Heat-bath dynamics of the paths of a 3-state Markov chain

A doubly infinite sequence of the letters a, b, c is a stationary Markov chain, whose transition matrix is [[2,2,2], [1,1,4], [1,4,1]]/6. At rate 1 each site is redrawn given all the others. Bound the generator's gap Δ in equilibrium.

All bounds are rounded outwards (lower ones down, upper ones up). The percentage width comes from the printed bounds, as does the percentage after “at least”, which is rounded down.

Minus the generator is H = Σhᵢ, with projectors hᵢ = 1 − (conditional average over site i). In each context, with a dot for that site, the odds of a:b:c are
2:1:1 in a·a
2:1:4 in a·b b·a
2:4:1 in a·c c·a
2:1:16 in b·b
1:2:2 in b·c c·b
2:16:1 in c·c

Path coupling gives Δ ≥ κ if a one-site difference between two copies always heals faster, by κ, than it spreads. The difference heals at rate 1, and spreads at the total variation by which it shifts a neighbour's law. When the site beyond is a, b, c, that is:
difference | either side | worst total
a/b | 9/28, 36/133, 9/35 | 9/14
a/c | 9/28, 9/35, 36/133 | 9/14
b/c | 3/7, 42/95, 42/95 | 84/95
So κ = 1 − 84/95 = 11/95.

On 2 free sites (in parentheses) between fixed ones, the slowest blocks of H are
a(aa,ab,ac,ba,bb,bc,ca,cb,cc)a: [[28,−7,−7,−7,0,0,−7,0,0], [−14,41,−7,0,−4,0,0,−16,0], [−14,−7,41,0,0,−16,0,0,−4], [−14,0,0,41,−4,−16,−7,0,0], [0,−8,0,−8,48,−16,0,−16,0], [0,0,−8,−8,−4,24,0,0,−4], [−14,0,0,−7,0,0,41,−16,−4], [0,−8,0,0,−4,0,−8,24,−4], [0,0,−8,0,0,−16,−8,−16,48]]/28, eigenvalues 0, 4/7, 11/14, 17/14, 10/7, …
a(aa,ab,ac,ba,bb,bc,ca,cb,cc)b (and 3 more with this spectrum): eigenvalues 0, 0.590, 0.828, 1.17, 1.41, …

A short certificate, checked exactly, is M = {h₁,h₂} + ΣᵢΣ_P aᵢ(P) Pᵢ ≥ 0, where h = ΣP, with one projector P for each context:
context | a₁, a₂ | 1 − Σa
a·a, b·b, b·c, c·b, c·c | 0.4, 0.42 | 0.18
a·b, a·c | 0.45, 0.37 | 0.18
b·a, c·a | 0.35, 0.47 | 0.18
The anticommutators have total weight 1 at distance 1, as in H², and farther terms commute and have products ≥ 0. So the translates of M add up to at most H² − 0.18H, and Δ ≥ 0.18.

The transfer matrix on a, b, c is [[2,2,2], [1,1,4], [1,4,1]]/6. From (2x + 1)(6x − 1)(x − 1) = 0 its top eigenvalue is 1, with left vector (1, 2, 2) and right (1, 1, 1). So P(aa) = 1/15, P(ab) = 1/15, P(ac) = 1/15, P(ba) = 1/15, P(bb) = 1/15, P(bc) = 4/15, P(ca) = 1/15, P(cb) = 4/15, P(cc) = 1/15.

Upper bounds. A test function Σₓe^(ikx)uₓ gives Δ ≤ f/S, its Dirichlet form over its variance, per site. Below, [w] is 1 where the string w occurs and 0 elsewhere. For u = [b] − [c] at k = π, f sums probability × rate × |change|² over one direction of each move that contributes: a(b→a)a 1/90 × 1/2 × 1; a(b→a)b 1/90 × 2/7 × 1; a(b→a)c 2/45 × 2/7 × 1; a(c→a)a 1/90 × 1/2 × 1; a(c→a)b 2/45 × 2/7 × 1; a(c→a)c 1/90 × 2/7 × 1; a(c→b)a 1/90 × 1/4 × 4; a(c→b)b 2/45 × 1/7 × 4; a(c→b)c 1/90 × 4/7 × 4; b(b→a)a 1/90 × 2/7 × 1; b(b→a)b 1/90 × 2/19 × 1; b(b→a)c 2/45 × 1/5 × 1; b(c→a)a 2/45 × 2/7 × 1; b(c→a)b 8/45 × 2/19 × 1; b(c→a)c 2/45 × 1/5 × 1; b(c→b)a 2/45 × 1/7 × 4; b(c→b)b 8/45 × 1/19 × 4; b(c→b)c 2/45 × 2/5 × 4; c(b→a)a 2/45 × 2/7 × 1; c(b→a)b 2/45 × 1/5 × 1; c(b→a)c 8/45 × 2/19 × 1; c(c→a)a 1/90 × 2/7 × 1; c(c→a)b 2/45 × 1/5 × 1; c(c→a)c 1/90 × 2/19 × 1; c(c→b)a 1/90 × 4/7 × 4; c(c→b)b 2/45 × 2/5 × 4; c(c→b)c 1/90 × 16/19 × 4. S is the Fourier sum of the covariances at all distances. The best few distinct bounds from each length of string, with k the best multiple of π/2 or π/3 for each u:
u | mean | covariance at distance 0, 1, … | k | S | f | Δ ≤
[a] | 1/5 | 4/25, 2/75, 1/225 | 0 | 28/125 | 997/6650 | 0.670
[b] | 2/5 | 6/25, −7/75, 23/450 | π | 22/35 | 0.1574 | 0.251
[a] − [b] | −1/5 | 14/25, −1/25, 3/50 | π | 6/7 | 0.457 | 0.534
[b] − [c] | 0 | 4/5, −2/5, 1/5 | π | 12/5 | 319/665 | 0.200
[aa] | 1/15 | 14/225, 4/225, 2/675 | 0 | 118/1125 | 34/315 | 425/413
[bc] | 4/15 | 44/225, −16/225, 32/675 | π | 164/315 | 1096/5985 | 274/779
[aaa] | 1/45 | 44/2025, 14/2025, 4/2025 | 0 | 136/3375 | 323/5670 | 475/336
[bcb] | 8/45 | 296/2025, −64/2025, 32/675 | π | 8/21 | 0.1514 | 0.398
Optimizing u on 2, 3, 4, 5 sites (6, 18, 54, 162 parameters, 0.2 s) gives Δ ≤ 0.1999, 0.19974, 0.19973, 0.19973 at k = π.

Lower bounds. Let εₘ be the least nonzero level of m consecutive terms with the worst fixed boundary. Terms more than 1 apart commute, so their products are ≥ 0, and ‖h‖ ≤ 1. Squaring the block and adding its translates, as Knabe did, then gives Δ ≥ (mεₘ − 1)/(m − 1). Gosset and Mozgunov's weights j(m + 1 − j) on the terms give (35/32)(ε₅ − 1/7) at m = 5. More flexibly, a semidefinite program makes Σᵢⱼhᵢhⱼ/(m − |i − j|) − γΣhᵢ/m + Y⊗1 − 1⊗Y ≥ 0 on the block, where Y acts on the excited states of m − 1 terms, within each class of strings that they connect. Over all translates Y cancels and only distant products are missing, so H² ≥ γH and Δ ≥ γ.
m | largest matrix | εₘ ≥ | that boundary | Knabe | Gosset–Mozgunov | unknowns in Y | γ | seconds
2 | 9 | 4/7 | a…a | 1/7 | 1/7 | 27 | 0.1927 | 0.05
3 | 27 | 0.4113 | a…a | 0.116 | 0.154 | 324 | 0.1971 | 0.2
4 | 81 | 0.3366 | a…a | 0.115 | 0.162 | 3159 | 0.19880 | 9
5 | 243 | 0.2958 | a…a | 0.119 | 0.167 | – | not run | 0.3

What mattered at m = 3. Each version of that inequality is limited by a worst block state (uncertified), whose products at distance 0, 1, … add up to about the best γ, in units of its energy. With Y = 0 it has 25, 50, 25% of its energy on successive terms, whereas Y forces equal shares.
version | % of its energy in the leading contexts | products by distance | γ
Y = 0 | a·a: 19, a·b: 15, a·c: 15, b·a: 15, the rest: 36 | 1.000, −0.883, 0.0003 | 0.117
no products beyond distance 1 | b·c: 23, c·b: 23, b·b: 8, c·c: 8, the rest: 38 | 1.000, −0.803 | 0.1970
full | b·c: 23.4, c·b: 23.4, a·b: 8.1, a·c: 8.1, the rest: 37.0 | 1.000, −0.803, ≈0 | 0.1971

So 0.19880 ≤ Δ ≤ 0.19973, a width of 0.47% of the upper bound. The level ε₅ exceeds Δ by at least 48%.